Weighted clusters for the spin-1 Heisenberg model on a six-coordinated hexagonal net, J = (0.5, 0.5, 1)

Spins 1 sit on an infinite six-coordinated hexagonal net. Its 3D cell has six sites (A1 to A6), and A5(−1,−1,0) is A5 shifted by (−1,−1,0) cells. Each cell's 18 bonds form three symmetry classes:
class 1, J₁ = 0.5: A1–A2, A1–A5(−1,−1,0), A2–A4(−1,0,−1), A3–A5, A3–A6, A4–A6(0,−1,0) (making chains)
class 2, J₂ = 0.5: A1–A6(0,−1,0), A1–A6(0,−1,−1), A2–A3, A2–A3(0,0,−1), A4–A5, A4–A5(0,0,1) (making chains)
class 3, J₃ = 1: A1–A3(0,0,−1), A1–A4, A2–A5(−1,0,−1), A2–A6, A3–A4(0,0,−1), A5–A6(1,0,−1) (making chains)
H = Σ J Sᵢ·Sⱼ counts each bond once, with ħ = 1. Bound the ground-state energy per site, e.

Bounds are rounded outwards (lower ones down, upper ones up), and a tiny safety margin can shift even round values. Unless stated otherwise, gaps and percentages come from the printed numbers.

Let c₁, c₂, c₃ be the means of ⟨S·S⟩ over each class. Then e = 0.5 c₁ + 0.5 c₂ + c₃. Adding angular momenta shows 2c₃ ≥ −3 on a two-arm star (A1, A4, A3(0,0,−1)) and c₁ + c₂ + c₃ ≥ −3 on a triangle (A1, A2, A3(0,0,−1)). Multiplying by 0.25 and 0.5 and summing gives e ≥ −2.2500.

Any state bounds e from above. These repeat a unit along the given cell vectors, perhaps with commuting or disjoint gates on top, so that interval arithmetic can evaluate them on the infinite lattice.
optimized unit | repeated by | e ≤
24 unentangled spins | (1,1,−2) (1,0,1) (0,1,1) | −1.1047
24 spins with 72 commuting gates exp(−iθSᶻSᶻ), one a bond, in local axes | (1,1,−2) (1,0,1) (0,1,1) | −1.3616
two 9-site clusters | (1,0,0) (0,1,0) (0,0,3) | −1.3476
one 10-site, one 8-site and one 6-site cluster joined by seven 3-site gates | (1,1,−2) (1,0,1) (0,1,1) | −1.4102

For Anderson's cluster bound, spread one cell's total couplings, 3 for c₁, 3 for c₂ and 6 for c₃, over the matching terms in a cluster, to make an operator W. Averaged over its symmetry copies, ⟨W⟩ = 6e in the ground state, so e ≥ λ/6 for its lowest eigenvalue λ. The weights can be tuned, and other terms added with weights that cancel over equivalent places, since neither changes that average. These are six of 49 clusters tried with tuned weights, each the best trade-off of bound and simplicity in its size range, except V, picked as a weaker contrast:
I, A1 with three of its six neighbours: A1, A6(0,−1,0), A4, A3(0,0,−1)
II, A1 with four of its six neighbours: A1, A2, A3(0,0,−1), A6(0,−1,0), A4
III, A1 with its six neighbours: A1, A6(0,−1,−1), A5(−1,−1,0), A2, A3(0,0,−1), A6(0,−1,0), A4
IV, A1 with its six neighbours and one further site: A1, A6(0,−1,−1), A5(−1,−1,0), A2, A3(0,0,−1), A6(0,−1,0), A4, A2(0,−1,0)
V, a class-1 bond with six of its nine neighbours: A1, A2, A3(0,0,−1), A6(0,−1,0), A4, A3, A6, A6(0,−1,−1)
VI, a class-2 bond with seven of its nine neighbours: A1, A6(0,−1,0), A5(−1,−1,0), A6(0,−1,−1), A4, A2(0,−1,0), A3(0,−1,0), A2, A3(0,0,−1)

The table has certified lower bounds on e, with the number of free weights in brackets. The gap is from a row's best bound to the best trial state's energy, relative to that energy's magnitude, 1.4102.
cluster | sites | bonds by class | equal weights | tuned weights | added pair terms | added four-site terms | gap | seconds
I | 4 | 1+1+2 | −2.0001 | −1.9206 (1) | −1.8882 (2) | none free | 34% | <0.1
II | 5 | 2+2+2 | −1.8233 | −1.6887 (3) | −1.6599 (6) | none free | 18% | <0.1
III | 7 | 3+3+3 | −1.8822 | −1.6556 (6) | −1.6413 (12) | none free | 16% | 0.4
IV | 8 | 3+3+4 | −1.9146 | −1.6552 (7) | −1.6327 (22) | −1.6308 (25) | 16% | 2
V | 8 | 3+4+3 | −1.9179 | −1.6858 (7) | −1.6536 (24) | −1.6532 (27) | 17% | 3
VI | 9 | 4+4+4 | −1.8802 | −1.6546 (9) | −1.6261 (32) | not run | 15% | 10
On VI, tuned weights close 48% of the gap from −1.8802 and added pair terms 6.1%. The 7 sites of III beat the 8 of V by 0.0119.

Number the sites of III from 1 to 7. Each row's terms share its weight evenly.
for | terms | equal weight | mean in a ground state of that W | tuned weight
c₁ | 1–3 | 1 | 0.000 | 0.93
c₁ | 1–4 | 1 | 0.229 | 1.25
c₁ | 6–7 | 1 | −1.161 | 0.82
c₂ | 1–2 | 1 | 0.000 | 0.93
c₂ | 1–6 | 1 | 0.229 | 1.25
c₂ | 4–5 | 1 | −1.161 | 0.82
c₃ | 1–5 | 2 | −1.357 | 2.68
c₃ | 1–7 | 2 | −1.357 | 2.68
c₃ | 2–3 | 2 | −2.000 | 0.64
Equal weights let c₂ be −1.161 on 4–5 but 0.229 on the equivalent 1–6. Tuning gives these two terms the weights 0.82 and 1.3, and both means become −0.308 in a mixture of the tuned W's lowest states. For total Sᶻ = 0, 1, 2, 3, 4, W's lowest levels are −9.9360, −9.9360, −9.9326, −9.9326, −9.9242, and no other sector goes below the least of them. With these rounded weights, interval Cholesky factorization proves W ≥ −9.9360, so e ≥ −1.6560. The table's −1.6556 comes from a separate certificate, with the weights tuned to seven decimals.

That optimum still tells apart operators that the lattice makes equivalent. Added terms equalize the sets (a), (b) and (c) in turn.
set | added terms | mean just before its turn | weight
(a) | (S·S)² on 1–2 | 1.441 | 0.043
(a) | (S·S)² on 1–6 | 1.367 | 0.226
(a) | (S·S)² on 4–5 | 1.155 | −0.269
(b) | (S·S)² on 1–3 | 1.445 | 0.043
(b) | (S·S)² on 1–4 | 1.449 | 0.227
(b) | (S·S)² on 6–7 | 1.225 | −0.27
(c) | (S·S)² on 1–5 | 2.445 | 0.013
(c) | (S·S)² on 1–7 | 2.445 | 0.013
(c) | (S·S)² on 2–3 | 2.163 | −0.026
The nine earlier weights are now 0.743, 1.465, 0.792, 0.743, 1.466, 0.791, 2.855, 2.854, 0.291. With this rounding, W ≥ −9.8479, so e ≥ −1.6414, a gain of 0.0146. With unrounded weights, the three steps bring 48%, 45% and 7% of the gain. The table's −1.6413 comes from a separate certificate, with the weights tuned to seven decimals.

The best lower bound is the table's entry for VI with added pair terms, whose certificate isn't printed. So −1.6261 ≤ e ≤ −1.4102, which is 0.3055 to 0.5214 below the unentangled state's −1.1047. Diagonalizing 12 sites with periods (1,0,0) (0,1,0) (0,0,2) gives an uncertified −1.2738, which the upper bound rules out for the infinite lattice.
uncertified mean | optimum of cluster VI | best trial state | difference × coefficient in e
c₁ | −0.2555 | −0.1034 | 0.0761
c₂ | −0.2494 | −0.1036 | 0.0729
c₃ | −1.3736 | −1.3067 | 0.0669
The last column adds up to 0.2159, which is cluster VI's gap.

Retuning cluster IV, without added terms, at other values of J₁ gives these bounds, beside its uncertified means:
J₁ | e ≥ | c₁ | c₂ | c₃
−0.1 | −2.0068 | 0.98 | −1.10 | −1.36
0.1 | −1.8126 | 0.97 | −1.07 | −1.37
0.3 | −1.6594 | 0.40 | −0.77 | −1.39
0.7 | −1.7675 | −0.78 | 0.06 | −1.25
0.9 | −1.9527 | −1.04 | 0.29 | −1.16
1.3 | −2.4255 | −1.28 | 0.57 | −1.04
Used as a trial state at another J₁, the original ground state has energy e + (c₁)(J₁ − 0.5), which can't be below that row's bound. Since e ≤ −1.4102, J₁ = 1.3 gives c₁ ≥ (−2.4255 + 1.4102)/0.8 ≥ −1.270 and J₁ = −0.1 gives c₁ ≤ (−2.0068 + 1.4102)/(−0.6) ≤ 0.995.